A lower bound worked in full for HCAl, (4e, 4o)

The model geometry is Cs, with these bond lengths in Å: Al–C 1.86; C–H 1.11. Angle: H–C–Al 136°. H is the Coulomb Hamiltonian of 4 electrons in the 4 natural orbitals of a ¹A′ CASSCF/cc-pVTZ solution, with 8 inner orbitals (7 a′, 1 a″) kept full.

Orbitals (Cs labels; main atomic weights):
1 (a″): π(Al–C); C 2p 62%, Al 3p 37%
2 (a′): mixed; Al 3s 47%, C 2p 24%
3 (a′): mixed; C 2p 62%, Al 3p 21%
4 (a″): π*(Al–C); Al 3p 62%, C 2p 37%

With E_pq = Σ_σ a†_pσ a_qσ, and leaving out the constant energy of the nuclei and inner orbitals, H = Σ h_pq E_pq + ½ Σ (pq|rs)(E_pq E_rs − δ_qr E_ps). The integrals below, rounded to whole millihartrees (mEh), define this finite model, whose lower bounds say nothing about the continuum. Those not related to them by permutation symmetry are zero.
h₁₁ = −1216, h₂₂ = −1184, h₃₃ = −1198, h₄₄ = −977, h₁₄ = −153, h₂₃ = 119
(11|11) = 375, (22|22) = 319, (33|33) = 387, (44|44) = 315, (11|22) = 289, (11|33) = 344, (11|44) = 320, (22|33) = 321, (22|44) = 295, (33|44) = 313
(12|12) = 20, (13|13) = 17, (14|14) = 99, (23|23) = 110, (24|24) = 42, (34|34) = 22
(11|14) = 88, (11|23) = −71, (12|13) = −4, (12|24) = −10, (12|34) = −18, (13|24) = −16, (13|34) = 4, (14|22) = 15, (14|23) = −82, (14|33) = 76, (14|44) = 35, (22|23) = −5, (23|33) = −74, (23|44) = −18, (24|34) = 13

Enclose its lowest singlet energy E by a trial state and a certificate short enough to check.

Energy bounds are rounded outwards (lower ones down, upper ones up), and floors on eigenvalues and the certificate's constant are rounded down. Gaps come from the printed energies.

The determinant Φ with occupations |2200⟩ has E₀ = 2h₁₁ + 2h₂₂ + (11|11) + (22|22) + 4(11|22) − 2(12|12) = −2990. These orthogonal functions have its spin:
E₃₂E₄₁Φ, with squared norm 4 and coupling to Φ −2(13|24) + 4(14|23) = −296
E₃₂²Φ/2, with coupling to Φ (23|23) = 110, lies −2h₂₂ + 2h₃₃ − (22|22) + (33|33) − 4(11|22) + 4(11|33) + 2(12|12) − 2(13|13) = 266 above it
E₄₁²Φ/2, with coupling to Φ (14|14) = 99
E₃₁²E₄₂²Φ/4, with coupling to Φ 0
E₃₁²Φ/2, with coupling to Φ (13|13) = 17
On Φ and these, H − E₀ has the lower triangle [0; −296, 1822; 110, −292, 266; 99, −292, 0, 398; 0, −296, 99, 110, 550; 17, 68, 20, 22, 42, −4]. The coefficients 1, 0.11, −0.25, −0.16, 0.14, −0.29 give E ≤ −2990 − 99.8/1.2402 ≤ −3070.47. Full CI, which is numerically exact, gives E ≤ −3086.104, so the correlation energy E₀ − E is 96.104 mEh.

On 4 electrons, H is a sum over pairs of K = (h + h′)/3 + v, where h and h′ act on the pair's two electrons and v is their repulsion. A singlet has on average 3 singlet and 3 triplet pairs. Each costs at least K's lowest eigenvalue for its spin (the D condition). The normalized pair 11 has 2×(−1216)/3 + 375 = −435.7, and 12 has (−1216 − 1184)/3 + 289 ± 20. Here are K's blocks, as rounded lower triangles, each with a floor on its eigenvalues that was proved by exact elimination.
Singlet 11, 14, 22, 23, 33, 44: [−435.7; 52.3, −312.0; 20.0, −14.1, −470.3; −5.7, −34.0, 49.0, −363.0; 17.0, 5.7, 110.0, −48.6, −411.7; 99.0, −22.6, 42.0, 18.4, 22.0, −336.3] ≥ −577.6
Singlet 12, 13, 24, 34: [−491.0; −35.3, −443.7; −46.0, −100.0, −383.3; −98.0, 29.0, 34.7, −390.0] ≥ −569.8
Triplet 12, 13, 24, 34: [−531.0; −27.3, −477.7; 26.0, 64.0, −467.3; 66.0, −21.0, 8.7, −434.0] ≥ −580.4
Triplet 14, 23: [−510.0; −2.0, −583.0] ≥ −583.1
So E ≥ −3×577.6 − 3×583.1 = −3482.1, a gap of 412% of the correlation energy.

Holes give the Q condition. The full shell has the Fock elements F₁₁ = −1216 + 375 + 2×289 − 20 + 2×344 − 17 + 2×320 − 99 = 929, F₂₂ = −1184 + 319 + 2×289 − 20 + 2×321 − 110 + 2×295 − 42 = 773, F₃₃ = −1198 + 387 + 2×344 − 17 + 2×321 − 110 + 2×313 − 22 = 996, F₄₄ = −977 + 315 + 2×320 − 99 + 2×295 − 42 + 2×313 − 22 = 1031, F₁₄ = 158 and F₂₃ = −147, and the energy tr(h + F) = −846. Its 4 holes have −F for h and the same repulsion, and form 3 singlet and 3 triplet pairs.
Singlet 11, 14, 22, 23, 33, 44: [−244.3; 50.0, −234.3; 20.0, −14.1, −196.3; −5.7, −34.0, 62.2, −158.7; 17.0, 5.7, 110.0, −35.4, −277.0; 99.0, −25.0, 42.0, 18.4, 22.0, −372.3] ≥ −439.2
Singlet 12, 13, 24, 34: [−258.3; −26.0, −280.7; −47.7, −100.0, −264.3; −98.0, 27.3, 44.0, −340.7] ≥ −414.8
Triplet 12, 13, 24, 34: [−298.3; −18.0, −314.7; 27.7, 64.0, −348.3; 66.0, −19.3, 18.0, −384.7] ≥ −424.0
Triplet 14, 23: [−432.3; −2.0, −378.7] ≥ −432.5
So E ≥ −846 − 3×439.2 − 3×432.5 = −3461.1, a gap of 390%.

Subtracting squares first does better. Let γ_pq = ⟨E_pq⟩ and Γ_pq,rs = Σ_στ ⟨a†_pσ a†_qτ a_sτ a_rσ⟩ = Γ_qp,sr = Γ_rs,pq in a real state, so that ⟨H⟩ = Σ h_pq γ_pq + ½ Σ (pr|qs) Γ_pq,rs. ‖B‖² is ⟨B†B⟩ summed over any spin components, P†_pq = a†_p↑a†_q↓ + a†_q↑a†_p↓ (one term if p = q), and σ_pq = a†_p σ a_q with Pauli's matrices.
s₁ = ‖P†₂₂ + 0.43P†₃₃ + 0.39P†₂₃ + 0.15P†₄₄‖² = 1.5116 − 1.1521γ₂₂ − 0.337γ₃₃ − 0.0225γ₄₄ − 1.1154γ₂₃ + 0.5Γ₂₂,₂₂ + 0.1521Γ₂₃,₂₃ + 0.1521Γ₂₃,₃₂ + 0.09245Γ₃₃,₃₃ + 0.01125Γ₄₄,₄₄ + 0.78Γ₂₂,₂₃ + 0.43Γ₂₂,₃₃ + 0.15Γ₂₂,₄₄ + 0.3354Γ₂₃,₃₃ + 0.117Γ₂₃,₄₄ + 0.0645Γ₃₃,₄₄
s₂ = ‖E₁₄ − 0.9E₂₃ − 0.64E₃₂ + 0.48E₄₁‖² = 0.2304γ₁₁ + 0.4096γ₂₂ + 0.81γ₃₃ + γ₄₄ + 1.2304Γ₁₄,₄₁ + 1.2196Γ₂₃,₃₂ + 0.96Γ₁₁,₄₄ − 2.144Γ₁₂,₄₃ − 2.4144Γ₁₃,₄₂ + 1.152Γ₂₂,₃₃
s₃ = ‖σ₂₂ − 0.85σ₂₃ − 0.32σ₁₄‖² = 3γ₂₂ + 2.1675γ₃₃ + 0.3072γ₄₄ − 5.1γ₂₃ − 0.2048Γ₁₄,₁₄ − 0.1024Γ₁₄,₄₁ − 3Γ₂₂,₂₂ − 1.445Γ₂₃,₂₃ − 0.7225Γ₂₃,₃₂ + 1.28Γ₁₂,₂₄ + 0.64Γ₁₂,₄₂ − 1.088Γ₁₃,₂₄ − 0.544Γ₁₃,₄₂ + 5.1Γ₂₂,₂₃
s₄ = ‖E₁₄ + 0.6E₁₁ − 0.6E₂₂ + 0.46E₄₁‖² = 0.5716γ₁₁ + 0.36γ₂₂ + γ₄₄ + 1.2γ₁₄ + 0.36Γ₁₁,₁₁ − 0.72Γ₁₂,₁₂ + 1.2116Γ₁₄,₄₁ + 0.36Γ₂₂,₂₂ + 1.752Γ₁₁,₁₄ + 0.92Γ₁₁,₄₄ − 1.752Γ₁₂,₄₂
s₅ = ‖E₁₄ − 0.72E₂₃ + 0.63E₁₁ − 0.57E₂₂‖² = 0.3969γ₁₁ + 0.3249γ₂₂ + 0.5184γ₃₃ + γ₄₄ + 1.26γ₁₄ + 0.8208γ₂₃ + 0.3969Γ₁₁,₁₁ − 0.7182Γ₁₂,₁₂ + Γ₁₄,₄₁ + 0.3249Γ₂₂,₂₂ + 0.5184Γ₂₃,₃₂ + 1.26Γ₁₁,₁₄ − 0.9072Γ₁₂,₁₃ − 1.14Γ₁₂,₄₂ − 1.44Γ₁₃,₄₂ + 0.8208Γ₂₂,₂₃
s₆ = ‖P†₂₂ + 0.69P†₁₁ + 0.55P†₃₃ + 0.34P†₄₄‖² = 1.8942 − 0.4761γ₁₁ − γ₂₂ − 0.3025γ₃₃ − 0.1156γ₄₄ + 0.23805Γ₁₁,₁₁ + 0.5Γ₂₂,₂₂ + 0.15125Γ₃₃,₃₃ + 0.0578Γ₄₄,₄₄ + 0.69Γ₁₁,₂₂ + 0.3795Γ₁₁,₃₃ + 0.2346Γ₁₁,₄₄ + 0.55Γ₂₂,₃₃ + 0.34Γ₂₂,₄₄ + 0.187Γ₃₃,₄₄
s₇ = ‖P†₂₃ + 0.92P†₂₂ − 0.52P†₁₄ − 0.26P†₁₁‖² = 3.4548 − 0.338γ₁₁ − 1.8464γ₂₂ − γ₃₃ − 0.2704γ₄₄ − 0.2704γ₁₄ − 1.84γ₂₃ + 0.0338Γ₁₁,₁₁ + 0.2704Γ₁₄,₁₄ + 0.2704Γ₁₄,₄₁ + 0.4232Γ₂₂,₂₂ + Γ₂₃,₂₃ + Γ₂₃,₃₂ + 0.2704Γ₁₁,₁₄ − 0.2392Γ₁₁,₂₂ − 0.52Γ₁₁,₂₃ − 0.9568Γ₁₄,₂₂ − 1.04Γ₁₄,₂₃ − 1.04Γ₁₄,₃₂ + 1.84Γ₂₂,₂₃
s₈ = ‖E₂₃ + 0.82E₃₂ + 0.81E₄₄ − 0.79E₃₃‖² = 0.6724γ₂₂ + 1.6241γ₃₃ + 0.6561γ₄₄ − 1.2956γ₂₃ + 1.6724Γ₂₃,₃₂ + 0.6241Γ₃₃,₃₃ − 1.2798Γ₃₄,₃₄ + 0.6561Γ₄₄,₄₄ + 1.64Γ₂₂,₃₃ − 2.8756Γ₂₃,₃₃ + 2.9484Γ₂₄,₃₄
s₉ = ‖P†₁₂ − 0.77P†₂₄ − 0.59P†₃₄‖² = 3.882 − γ₁₁ − 1.5929γ₂₂ − 0.3481γ₃₃ − 0.941γ₄₄ + 1.54γ₁₄ − 0.9086γ₂₃ + Γ₁₂,₁₂ + Γ₁₂,₂₁ + 0.5929Γ₂₄,₂₄ + 0.5929Γ₂₄,₄₂ + 0.3481Γ₃₄,₃₄ + 0.3481Γ₃₄,₄₃ − 1.54Γ₁₂,₂₄ − 1.18Γ₁₂,₃₄ − 1.54Γ₁₂,₄₂ − 1.18Γ₁₂,₄₃ + 0.9086Γ₂₄,₃₄ + 0.9086Γ₂₄,₄₃
s₁₀ = ‖σ₂₄ + 0.68σ₂₁ + 0.28σ₃₁ − 0.23σ₄₂‖² = 1.6224γ₁₁ + 0.1587γ₂₂ + 3γ₄₄ + 4.08γ₁₄ − 0.9248Γ₁₂,₁₂ − 0.4624Γ₁₂,₂₁ − 0.1568Γ₁₃,₁₃ − 0.0784Γ₁₃,₃₁ − 2.1058Γ₂₄,₂₄ − 1.0529Γ₂₄,₄₂ − 0.7616Γ₁₂,₁₃ − 1.36Γ₁₂,₂₄ − 0.3808Γ₁₂,₃₁ − 0.56Γ₁₂,₃₄ − 2.72Γ₁₂,₄₂ − 1.12Γ₁₂,₄₃ + 0.9384Γ₁₄,₂₂ + 0.2576Γ₁₄,₂₃ + 0.1288Γ₁₄,₃₂ + 1.38Γ₂₂,₄₄

In ⟨H⟩ − 30s₁ − 54.9s₂ − 10.6s₃ − 24s₄ − 10s₅ − 23.7s₆ − 13s₇ − 6s₈ − 9.9s₉ − 4s₁₀, these coefficients change:
constant: −1.5116×30 − 1.8942×23.7 − 3.4548×13 − 3.882×9.9 ≥ −173.59
γ₁₁: −1216 − 0.2304×54.9 − 0.5716×24 − 0.3969×10 + 0.4761×23.7 + 0.338×13 + 9.9 − 1.6224×4 ≈ −1227.25
γ₂₂: −1184 + 1.1521×30 − 0.4096×54.9 − 3×10.6 − 0.36×24 − 0.3249×10 + 23.7 + 1.8464×13 − 0.6724×6 + 1.5929×9.9 − 0.1587×4 ≈ −1156.81
γ₃₃: −1198 + 0.337×30 − 0.81×54.9 − 2.1675×10.6 − 0.5184×10 + 0.3025×23.7 + 13 − 1.6241×6 + 0.3481×9.9 ≈ −1246.65
γ₄₄: −977 + 0.0225×30 − 54.9 − 0.3072×10.6 − 24 − 10 + 0.1156×23.7 + 0.2704×13 − 0.6561×6 + 0.941×9.9 − 3×4 ≈ −1068.85
γ₁₄: −306 − 1.2×24 − 1.26×10 + 0.2704×13 − 1.54×9.9 − 4.08×4 ≈ −375.45
γ₂₃: 238 + 1.1154×30 + 5.1×10.6 − 0.8208×10 + 1.84×13 + 1.2956×6 + 0.9086×9.9 ≈ 358
Γ₁₁,₁₁: 187.5 − 0.36×24 − 0.3969×10 − 0.23805×23.7 − 0.0338×13 ≈ 168.81
Γ₁₂,₁₂: 289 + 0.72×24 + 0.7182×10 − 9.9 + 0.9248×4 ≈ 307.26
Γ₁₂,₂₁: 20 − 9.9 + 0.4624×4 ≈ 11.95
Γ₁₃,₁₃: 344 + 0.1568×4 ≈ 344.63
Γ₁₃,₃₁: 17 + 0.0784×4 ≈ 17.31
Γ₁₄,₁₄: 320 + 0.2048×10.6 − 0.2704×13 ≈ 318.66
Γ₁₄,₄₁: 99 − 1.2304×54.9 + 0.1024×10.6 − 1.2116×24 − 10 − 0.2704×13 ≈ −10.06
Γ₂₂,₂₂: 159.5 − 0.5×30 + 3×10.6 − 0.36×24 − 0.3249×10 − 0.5×23.7 − 0.4232×13 ≈ 147.06
Γ₂₃,₂₃: 321 − 0.1521×30 + 1.445×10.6 − 13 ≈ 318.75
Γ₂₃,₃₂: 110 − 0.1521×30 − 1.2196×54.9 + 0.7225×10.6 − 0.5184×10 − 13 − 1.6724×6 ≈ 17.92
Γ₂₄,₂₄: 295 − 0.5929×9.9 + 2.1058×4 ≈ 297.55
Γ₂₄,₄₂: 42 − 0.5929×9.9 + 1.0529×4 ≈ 40.34
Γ₃₃,₃₃: 193.5 − 0.09245×30 − 0.15125×23.7 − 0.6241×6 ≈ 183.4
Γ₃₄,₃₄: 313 + 1.2798×6 − 0.3481×9.9 ≈ 317.23
Γ₃₄,₄₃: 22 − 0.3481×9.9 ≈ 18.55
Γ₄₄,₄₄: 157.5 − 0.01125×30 − 0.0578×23.7 − 0.6561×6 ≈ 151.86
Γ₁₁,₁₄: 176 − 1.752×24 − 1.26×10 − 0.2704×13 ≈ 117.84
Γ₁₁,₂₂: 20 − 0.69×23.7 + 0.2392×13 ≈ 6.76
Γ₁₁,₂₃: −8 + 0.52×13 = −1.24
Γ₁₁,₃₃: 17 − 0.3795×23.7 ≈ 8.01
Γ₁₁,₄₄: 99 − 0.96×54.9 − 0.92×24 − 0.2346×23.7 ≈ 18.66
Γ₁₂,₁₃: −142 + 0.9072×10 + 0.7616×4 ≈ −129.88
Γ₁₂,₂₄: −20 − 1.28×10.6 + 1.54×9.9 + 1.36×4 ≈ −12.88
Γ₁₂,₃₁: −8 + 0.3808×4 ≈ −6.48
Γ₁₂,₃₄: −32 + 1.18×9.9 + 0.56×4 ≈ −18.08
Γ₁₂,₄₂: 30 − 0.64×10.6 + 1.752×24 + 1.14×10 + 1.54×9.9 + 2.72×4 = 102.79
Γ₁₂,₄₃: −164 + 2.144×54.9 + 1.18×9.9 + 1.12×4 ≈ −30.13
Γ₁₃,₂₄: −36 + 1.088×10.6 ≈ −24.47
Γ₁₃,₄₂: −164 + 2.4144×54.9 + 0.544×10.6 + 1.44×10 ≈ −11.28
Γ₁₄,₂₂: −20 + 0.9568×13 − 0.9384×4 ≈ −11.32
Γ₁₄,₂₃: −36 + 1.04×13 − 0.2576×4 ≈ −23.51
Γ₁₄,₃₂: −32 + 1.04×13 − 0.1288×4 ≈ −19
Γ₂₂,₂₃: −10 − 0.78×30 − 5.1×10.6 − 0.8208×10 − 1.84×13 ≈ −119.59
Γ₂₂,₃₃: 110 − 0.43×30 − 1.152×54.9 − 0.55×23.7 − 1.64×6 ≈ 10.98
Γ₂₂,₄₄: 42 − 0.15×30 − 0.34×23.7 − 1.38×4 ≈ 23.92
Γ₂₃,₃₃: −148 − 0.3354×30 + 2.8756×6 ≈ −140.81
Γ₂₃,₄₄: 26 − 0.117×30 = 22.49
Γ₂₄,₃₄: −36 − 2.9484×6 − 0.9086×9.9 ≈ −62.69
Γ₂₄,₄₃: 26 − 0.9086×9.9 ≈ 17
Γ₃₃,₄₄: 22 − 0.0645×30 − 0.187×23.7 ≈ 15.63
Sharing each, unrounded, among its equal moments gives new integrals, and a new K.
Singlet 11, 14, 22, 23, 33, 44: [−480.55; −5.17, −456.77; 6.76, −8.00, −477.09; −0.88, −21.25, −0.18, −464.48; 8.01, 5.66, 10.98, −15.18, −464.30; 18.66, −39.00, 23.92, 15.90, 15.63, −408.85] ≥ −486.96
Singlet 12, 13, 24, 34: [−475.48; −8.51, −462.69; −17.62, −17.88, −403.99; −24.11, 17.42, 36.83, −436.05] ≥ −486.97
Triplet 12, 13, 24, 34: [−499.37; −2.04, −497.32; 4.74, −6.59, −484.67; 6.03, −9.42, 19.82, −473.15] ≥ −500.79
Triplet 14, 23: [−436.65; −2.26, −500.32] ≥ −500.41
So E ≥ −173.59 − 3×486.97 − 3×500.79 = −3136.87, a gap of 53%, and with the short trial state −3136.87 ≤ E ≤ −3070.47.

What each square buys, with the weights optimized afresh each time:
square | E ≥ with those up to it | E ≥ with all but it
s₁ | −3367 | −3152.8
s₂ | −3272.4 | −3321
s₃ | −3230.0 | −3197.3
s₄ | −3188.2 | −3182.4
s₅ | −3165.2 | −3154.3
s₆ | −3154.7 | −3154.1
s₇ | −3150.9 | −3146.6
s₈ | −3148.5 | −3150.4
s₉ | −3145.5 | −3146.8
s₁₀ | −3135.3 | −3145.5

A semidefinite program over all squares of aa, a†a† and a†a (DQG) certifies −3092.41 (a gap of 6.6%, in 0.04 s). Adding T1 and T2′, the sums of two squares of cubic operators whose three-electron terms cancel, gives −3086.427 (a gap of 0.34%, in 0.1 s).